A one-dimensional cluster A₂B₂ with contact forces

The real line holds two bosons A of mass 3 and two bosons B of mass 5. H = Σpᵢ²/2mᵢ + Σgᵢⱼδ(xᵢ − xⱼ) over six pairs (ħ = 1), where g(AA) = −1, g(AB) = −4 and g(BB) = 2. Is A₂B₂ stable, and where is the bottom E of its spectrum?

Decimal bounds, including those on the margin of stability, are rounded outwards (lower ones down, upper ones up). Percentages come from the printed bounds.

A pair of reduced mass μ has the cusp exp(−κ|x|), with κ = −μg: κ(AA) = 1 × 3/2 = 3/2, κ(AB) = 4 × 15/8 = 15/2 and κ(BB) = −2 × 5/2 = −5. So A₂ is bound at −½ × 3/2 × 1 = −3/4 and AB is bound at −½ × 15/2 × 4 = −15.

Hall–Post: the internal kinetic energy is the sum of the pairs' relative ones with weights (mᵢ + mⱼ)/16, and each weight divides that pair's energy. Dropping the BB repulsion leaves E ≥ −(3/4)/(3/8) − 4 × 15/(1/2) = −122.

Barta: E is at least the least Hψ/ψ of any positive ψ. The product ψ of the six cusps cancels every δ, and decays in each gap at the rate a = Σκ of the pairs spanning it. With vᵢ = −∂ᵢ ln ψ/mᵢ, the four orderings up to reflection have
ordering | a | v | Hψ/ψ = −Σ½mv² | probability
AABB | 33/2, 30, 10 | −11/2, −9/2, 4, 2 | −363/8 − 243/8 − 40 − 10 = −503/4 | 0.1526
ABAB | 33/2, 23/2, 10 | −11/2, 1, 1/2, 2 | −363/8 − 5/2 − 3/8 − 10 = −233/4 | 0.3982
ABBA | 33/2, 23/2, 33/2 | −11/2, 1, −1, 11/2 | −363/8 − 5/2 − 5/2 − 363/8 = −383/4 | 0.1207
BAAB | 10, 23/2, 10 | −2, −1/2, 1/2, 2 | −10 − 3/8 − 3/8 − 10 = −83/4 | 0.3285
The least value, in AABB, proves E ≥ −503/4 = −125.7500. The probabilities go as 1/Πa, halved for ABBA and BAAB with no separate mirror image, and averaging with their unrounded values gives E ≤ −53711/884 ≤ −60.7590.

The v need not be a gradient. Squaring ∂ᵢ + mᵢvᵢ proves E ≥ −max Σ½mv² whenever the separation speeds of two neighbours, before and after their exchange, add up to at least −2g: 2 for AA, 8 for AB and −4 for BB. The optimum rounds to this, with v reversed and negated in mirror images.
ordering | v | Σ½mv²
AABB | −4.21, −3.21, 3.22, 1.22 | 71.6843
ABAB | −5.35, −0.61, 0.96, 3.25 | 71.65265
ABBA | −4.71, 1, −1, 4.71 | 71.5523
BAAB | −3.76, −0.5, 0.5, 3.76 | 71.438
In ABAB, for instance, AB has 4.74 + 3.26 = 8 with BAAB, BA has 1.57 + 6.43 = 8 with AABB and AB has 2.29 + 5.71 = 8 with ABBA. Hence E ≥ −71.6843.

For an upper bound, let the rate in a gap depend freely on the two groups that it separates: a = 15.4 for A–AB₂, 13.8 for B–A₂B, 27.1 for A₂–B₂ and 15.4 for AB–AB.
ordering | probability, rounded to sum to 1 | v | Σ½mv² | contacts Σga
AABB | 0.2207 | −77/15, −3.9, 2.66, 2.76 | 99.07 | −15.4 − 108.4 + 27.6 = −96.2
ABAB | 0.3885 | −77/15, 0, 8/15, 2.76 | 59.00 | −61.6 − 61.6 − 55.2 = −178.4
ABBA | 0.1741 | −77/15, 0, 0, 77/15 | 79.05 | −61.6 + 30.8 − 61.6 = −92.4
BAAB | 0.2167 | −2.76, −8/15, 8/15, 2.76 | 38.94 | −55.2 − 15.4 − 55.2 = −125.8
The unrounded entries give E ≤ −66.8975, and sums of 3, 8 and 24 such functions, with identical particles told apart and then symmetrized, give −67.6780, −68.2925 and −68.4058 (1.5 s).

Against E ≤ −68.4058, relative gaps are 78% for Hall–Post, 84% for Barta and 4.7% for the unrounded v, whose bound is −71.6100 (10 ms). Dropping the BB repulsion lowers that to −82.227. Uncertified, the optimum's multipliers (and the trial state) give probability 0.350 (0.393) to ABAB, 0.301 (0.247) to AABB and 0.149 (0.186) to BAAB, the trial state's three likeliest orderings, while ⟨δ⟩ is 6.82 (6.75) for AA, 8.98 (8.77) for AB and 3.67 (5.18) for BB.

The same bound on the fragments gives thresholds of at least −35.5987 for B + A₂B, −30 for AB + AB, at least −29.2275 for A + AB₂ and −3/4 for A₂ + B₂. So A₂B₂ is stable, by at least 32.8071, or about 48% of |E|.